Sums of squares for the gap of a qubit chain with a matrix-product ground state

On an infinite chain with the states |0⟩, |1⟩, Ω has amplitudes ⋯A(s₁)A(s₂)⋯, where
A(0) = [[2,−1], [−1,−1]]
A(1) = [[3,−1], [3,−2]]
In H = Σhᵢ, each h projects 3 adjacent sites on the kernel of their density matrix in Ω. Bound the bulk gap Δ.

All bounds are rounded outwards (lower ones down, upper ones up). The percentage width comes from the printed bounds, as does the factor after “at least”, which is rounded down.

The entries of A(s₁)A(s₂)A(s₃) give the 3-site states that occur in Ω:
(1,1): 11|000⟩ + 12|001⟩ + 6|010⟩ + 9|011⟩ + 16|100⟩ + 15|101⟩ + 13|110⟩ + 15|111⟩
(1,2): −4|000⟩ − 3|001⟩ − 3|010⟩ − 3|011⟩ − 5|100⟩ − 3|101⟩ − 5|110⟩ − 4|111⟩
(2,1): −4|000⟩ + 3|001⟩ − 15|010⟩ − 9|011⟩ + 17|100⟩ + 21|101⟩ + 5|110⟩ + 12|111⟩
(2,2): −|000⟩ − 3|001⟩ + 3|010⟩ − 7|100⟩ − 6|101⟩ − 4|110⟩ − 5|111⟩
They span 4 of 8 dimensions. Products of length 2 span all 2×2 matrices and 3 sites have exactly 4 zero-energy states. So on any longer stretch those differ only by their end indices, and Ω is the infinite chain's only one. The range of h is the orthogonal complement, spanned by these orthogonal vectors (squared norms in brackets):
φ₁ = |001⟩ − |011⟩ − |100⟩ + |110⟩ (4)
φ₂ = 3|000⟩ − |001⟩ − 2|010⟩ + |011⟩ − |100⟩ + 2|101⟩ + |110⟩ − 3|111⟩ (30)
φ₃ = 9|000⟩ − 3|001⟩ − 4|010⟩ − 3|011⟩ − 3|100⟩ − 4|101⟩ − 3|110⟩ + 9|111⟩ (230)
φ₄ = 6|000⟩ + 7|001⟩ + 2|010⟩ − 7|011⟩ + 7|100⟩ − 2|101⟩ − 7|110⟩ − 6|111⟩ (276)

The transfer map E(X) = ΣA(s)XA(s)ᵀ is [[13,−5,−5,2], [7,−8,−2,3], [7,−2,−8,3], [10,−5,−5,5]] on X₁₁,X₁₂,X₂₁,X₂₂. From (x + 6)(x + 5)(x − 3)(x − 10) = 0 its top eigenvalue is λ = 10, with left eigenvector L = [[26,−7], [−7,2]] and right R = [[2,1], [1,2]]. The next in modulus is −6, so the correlation length is 1.96.

Upper bound. Superpose, with phases zˣ = e^(ikx), the states in which site x has B in place of A, where B(0) = 3e₁₁, B(1) = e₁₂ + e₂₁ in matrix units eᵢⱼ. A term of H feels only the copies with B under it, and each φ contributes:
φ | N = ⟨φ|BAA + zABA + z²AAB⟩ | tr(N†LNR)/‖φ‖²
φ₁ | (−8z−4z²)e₁₁ + (4z+2z²)e₁₂ + (2−28z−16z²)e₂₁ + (−1+8z+5z²)e₂₂ | 96 + 72 cos k − 6 cos 2k
φ₂ | (42z+24z²)e₁₁ + (−9z−6z²)e₁₂ + (−10+7z+8z²)e₂₁ + (2+7z+2z²)e₂₂ | 14523/5 + (13624/5) cos k + 164 cos 2k
φ₃ | (−32z−16z²)e₁₁ + (z+2z²)e₁₂ + (6−119z−56z²)e₂₁ + (31z+16z²)e₂₂ | 3291/115 + (2448/115) cos k + (108/115) cos 2k
φ₄ | (240z+132z²)e₁₁ + (−60z−36z²)e₁₂ + (−56+44z+40z²)e₂₁ + (13+8z+z²)e₂₂ | 232128/23 + (214904/23) cos k + (12656/23) cos 2k
The sum 301800/23 + (279720/23) cos k + (3546/5) cos 2k, over λ³tr(LR) = 42000, is the energy per site: 0.03974 at k = π. Less their component 101/140 along Ω, copies 0,1,2,3 sites apart overlap by 0.694, −0.346, 0.193, −0.108, and the Fourier sum of all overlaps is the squared norm per site, 5183/2275. So Δ ≤ 0.0175. The single mode Σₓe^(ikx)(Oₓ − ⟨O⟩)Ω with O = |0⟩⟨0| and k = π gives 0.0316. Optimizing B on 1, 2, 3, 4, 5, 6 sites (4, 8, 16, 32, 64, 128 parameters, 0.06 s) gives Δ ≤ 0.0173914, 0.0173914, 0.0173914, 0.0173914, 0.0173914, 0.0173914 at k = π.

A short certificate, checked exactly, is M = 0.5{h₁,h₂} + 0.5{h₂,h₃} + {h₁,h₃} + 0.18h₁ + 0.62h₂ + 0.183h₃ ≥ 0, with h² = h. The anticommutators have total weight 1 at each distance up to 2, as in H², and farther terms commute and have products ≥ 0. So the translates of M add up to at most H² − 0.017H, and Δ ≥ 0.017.

Lower bounds. Let εₘ be the least nonzero level of m consecutive terms with open ends. Terms more than 2 apart commute, so their products are ≥ 0, and ‖h‖ ≤ 1. Squaring the block and adding its translates, as Knabe did, then gives Δ ≥ (mεₘ − 2²)/(m − 2), which no length below makes positive. More flexibly, a semidefinite program makes Σᵢⱼhᵢhⱼ/(m − |i − j|) − γΣhᵢ/m + Y⊗1 − 1⊗Y ≥ 0 on the block, where Y acts on the excited states of m − 1 terms, within each class of strings that they connect. Over all translates Y cancels and only distant products are missing, so H² ≥ γH and Δ ≥ γ.
m | largest matrix | εₘ ≥ | unknowns in Y | γ | seconds
3 | 32 | 0.1835 | 78 | 0.0173912 | 0.02
4 | 64 | 0.1077 | – | not run | <0.01
5 | 128 | 0.0726 | – | not run | <0.01
6 | 256 | 0.0540 | – | not run | 0.03
7 | 512 | 0.0433 | – | not run | 0.1

What mattered at m = 3. Each version of that inequality is limited by a worst block state (uncertified), whose products at distance 0, 1, … add up to about the best γ, in units of its energy. With Y = 0 it has 21, 58, 21% of its energy on successive terms (averaged over degenerate states), whereas Y forces equal shares.
version | products by distance | γ
Y = 0 | 1.000, −1.305, 0.167 | none
full | 1.0000, −1.2435, 0.2609 | 0.0173912

So 0.0173912 ≤ Δ ≤ 0.0173914, a width of 0.0011% of the upper bound. The level ε₇ exceeds Δ by a factor of at least 2.4. A ring of 14 sites has gap 0.0173913 (uncertified).